Local energies of the spin-1 Ising bond-alternating chain with a field along x and a field along z

Each cell n ∈ ℤ has spins aₙ and bₙ of length 1 (ħ = 1), and

H = Σₙ [aᶻₙbᶻₙ − 1.5 (bᶻₙaᶻₙ₊₁ + aᶻₙ + bᶻₙ) − 2 (aˣₙ + bˣₙ)].

Bound the ground-state energy per cell, e, by Barta's inequality with Jastrow functions.

Bounds are rounded outwards (lower ones down, upper ones and ⟨H⟩ up). Gaps come from the printed bounds.

No off-diagonal element in the z basis is positive. The ground state is then nonnegative, so for any ψ > 0, e is an average of the local energy Hψ/ψ per cell over configurations, and at least its minimum. For spins of length s and z component m, put ψ = φ Π √binomial(2s, s + m). A step from m to m ± 1 then contributes s ∓ m in place of a square root. A pattern lists the sites in the order a₁, b₁, a₂, … and repeats. In patterns, +, 0 and − are m = 1, 0 and −1.

For φ = 1 the local energy is −7.5 on ++, −5.5 on +0, −3.5 on +−, −4 on 00, −6.5 on +++0 and −6.25 on +00+, and a search of all patterns finds nothing lower than −7.5.

For φ = Πₙ u^(aᶻₙ + bᶻₙ) v^((aᶻₙ)² + (bᶻₙ)²), lowering aᶻₙ multiplies φ by u⁻¹ v^(−2aᶻₙ + 1); lowering bᶻₙ, by u⁻¹ v^(−2bᶻₙ + 1) (with the values before the move).

pattern | local energy | at u = 3/2, v = 5/4
++ | −3.5 − 4u⁻¹v⁻¹ | −5.6333
+0 | −1.5 − 2u⁻¹v⁻¹ − u⁻¹v − uv | −5.2750
+− | 0.5 − 2(u⁻¹v⁻¹ + uv⁻¹) | −2.9667
00 | −2(u⁻¹v + uv) | −5.4167
+00+ | −2.25 − 2u⁻¹v⁻¹ − u⁻¹v − uv | −6.0250
+−−+ | −2.5 − 2(u⁻¹v⁻¹ + uv⁻¹) | −5.9667

Each piece of the local energy depends on at most two consecutive spins, so a configuration is a path through overlapping words, and the lowest is a cycle. The table shows a few, including the lowest from a search of them all, the pattern +00+, so e ≥ −6.025.

For φ = Πₙ u^(aᶻₙ + bᶻₙ) v^((aᶻₙ)² + (bᶻₙ)²) w^(aᶻₙbᶻₙ) t^(bᶻₙaᶻₙ₊₁), lowering aᶻₙ multiplies φ by u⁻¹ v^(−2aᶻₙ + 1) w^(−bᶻₙ) t^(−bᶻₙ₋₁); lowering bᶻₙ, by u⁻¹ v^(−2bᶻₙ + 1) w^(−aᶻₙ) t^(−aᶻₙ₊₁).

pattern | local energy | at u = 13/7, v = 16/15, w = 5/6, t = 15/11
++ | −3.5 − 4u⁻¹v⁻¹w⁻¹t⁻¹ | −5.2769
+0 | −1.5 − 2u⁻¹v⁻¹ − u⁻¹vw⁻¹t⁻¹ − uvwt | −5.2661
+− | 0.5 − 2(u⁻¹v⁻¹wt + uv⁻¹wt) | −4.6043
00 | −2(u⁻¹v + uv) | −5.1106
++00 | −1 − 2u⁻¹v⁻¹w⁻¹ − u⁻¹vt⁻¹ − uvt | −5.33403
+00+ | −2.25 − 2u⁻¹v⁻¹t⁻¹ − u⁻¹vw⁻¹ − uvw | −5.3304
+−−+ | −2.5 − 2(u⁻¹v⁻¹wt⁻¹ + uv⁻¹wt⁻¹) | −5.2450
++0++0 | −13/6 − (4/3)(u⁻¹v⁻¹w⁻¹ + u⁻¹v⁻¹t⁻¹) − (2/3)(u⁻¹vw⁻¹t⁻¹ + uvwt) | −5.3056

With words of three spins, the search finds no cycle below the pattern ++00, so e ≥ −5.3341.

A matrix-product state of bond dimension 16 gives e ≤ −5.2589. Each row below optimizes one factor for every product of z components of its type. Distances count places in the order above. The factors printed above were simplified, so a row of the same type can do better. A gap is the distance to −5.2589 as a fraction of |e| ≈ 5.2589.

products | factors | e ≥ | gap | some lowest patterns | ⟨H⟩ in ψ | time
one site | 4 | −5.991 | 14% | +00+, +−−+ | −4.821 | 0.01 s
pairs, distance ≤ 1 | 6 | −5.300 | 0.78% | ++, ++00, +00+ | −5.2539 | 0.02 s
pairs, distance ≤ 2 | 8 | −5.288 | 0.55% | ++, +0, 0+ | −5.2562 | 0.03 s
pairs, distance ≤ 3 | 10 | −5.286 | 0.52% | ++, +0, 0+ | −5.2565 | 0.1 s
pairs, distance ≤ 4 | 12 | −5.286 | 0.52% | ++, +0, 0+ | not computed | 0.7 s
degree ≤ 4, distance ≤ 1 | 12 | −5.284 | 0.48% | ++, ++0−, ++−0 | −5.2563 | 0.05 s
degree ≤ 4, distance ≤ 2 | 28 | −5.2640 | 0.097% | ++, +00+, +−−+ | −5.25887 | 0.9 s

So local energies and that state give −5.2640 ≤ e ≤ −5.2589. The lower bound comes from the optimized factors of the row “degree ≤ 4, distance ≤ 2”, by a separate certificate that is not printed. For comparison, locally translation-invariant density matrices on four spins give e ≥ −5.2604 (0.09 s), a gap of 0.0015, which is 3.4 times narrower than the 0.0051 of local energies. Altogether, with those density matrices, −5.2604 ≤ e ≤ −5.2589.